Jaynes–Cummings–Hubbard model on the face-centred cubic lattice at filling 2

Each site of the infinite face-centred cubic lattice holds any number of photons a, and one two-level atom with lowering operator σ, so that n = a†a + σ†σ counts excitations. A site has 12 neighbours.
H = −Σ_⟨ij⟩ K_ij + Σ u_i, with K_ij = a_i†a_j + h.c. and u = −200(a†σ + σ†a).
Bound e, the lowest energy per site at mean density ⟨n⟩ = 2.

Bounds and percentage ranges are rounded outwards (lower ends down, upper ends up). Gaps and other percentages come from the printed numbers.

Anderson's bound writes H as a sum of overlapping cluster Hamiltonians h, each at least its lowest level. A chemical potential handles the density: replacing u by v = u + 80n shifts e by 160. Each h conserves N = Σ n, so small N can be diagonalized (levels at or near the minimum are rounded down, to certified floors). For the tail of large N, h is bounded by a sum of one-site floors, since ±K_ij ≤ n_i + n_j, and a tangent to the lower polariton, −200√n, gives u ≥ −825/4 − (1600/33)n.
A bond has h = −K₁₂ + (1/12)(v₁ + v₂). For N = 0…7 the lowest levels are 0, −10.507, −20.148, −21.795, −22.5218, −22.481, −21.898, −20.902. For whole n the floor is (161/99)n − 17.1875 ≥ 1.6n − 17.1875 on each end, so h ≥ 1.6N − 34.375, which is at least −21.575 from N = 8 on. So e ≥ −160 + 6 × (−22.5218) ≥ −295.131.

Trial states bound e from above. The best Gutzwiller product of one-site states that was found has probabilities P(0), P(1), … ≈ 0.001, 0.254, 0.521, 0.194, 0.028, 0.002, <0.001, … with |⟨a⟩| = 1.11 and |⟨σ⟩| = 0.39. From its unrounded amplitudes, on-site energy −277.3977 and hopping −14.727 give e ≤ −292.124. Products of clusters of 2 sites, holding 1/12 of the bonds, give −292.131. Those of 3 sites, holding 1/6 of the bonds, give −292.140.

In the table, a cluster's bonds first have equal weights within a class, each with its share of its ends. Then each u, n and bond gets its own weight. The chemical potential is optimized for every entry. Sectors up to the listed N are certified one by one, on symmetric states, which hold the lowest level by Perron–Frobenius. A 4-clique is four mutually bonded sites, and also counts as two triangles on one bond. Gaps from the reweighted bounds to −292.140 are relative to T = 14.7, the size of the hopping energy in the cluster product.
clusters | sites | N ≤ | states in the largest sector | e ≥ (equal) | e ≥ (reweighted) | gap | seconds
bonds | 2 | 18 | 37 | −295.131 | −295.131 | 20% | 0.09
pairs of adjacent bonds | 3 | 19 | 742 | −294.061 | −294.010 | 13% | 2
triangles | 3 | 13 | 126 | −293.986 | −293.986 | 13% | 0.2
4-cliques | 4 | 16 | 599 | −293.472 | −293.472 | 9.1% | 0.4
two triangles on one bond | 4, 4, 4 | 25 | 11076 | −293.492 | −293.477 | 9.1% | 39

At the optimum the 4-site cluster has N = 8, and P(n) ≈ 0.001, 0.223, 0.566, 0.193, 0.016, 0.001, <0.001, …, against 0.001, 0.254, 0.521, 0.194, 0.028, 0.002, <0.001, … in the cluster product. Thus −293.472 ≤ e ≤ −292.140, and the Gutzwiller bound is too high by 0.10% to 9.2% of T.

With the hopping scaled by s, using reweighted 4-cliques:
s | e ≥ | Gutzwiller e ≤
1/4 | −283.653 | −282.940
1/2 | −286.273 | −285.263
3/4 | −289.724 | −288.537
5/4 | −297.371 | −295.873
3/2 | −301.365 | −299.728
2 | −309.552 | −307.656
As e is concave in s, the true hopping energy at s = 1 is at least (−309.552 + 292.14)/1 = −17.412 and at most (−292.14 + 286.273)/0.5 = −11.734.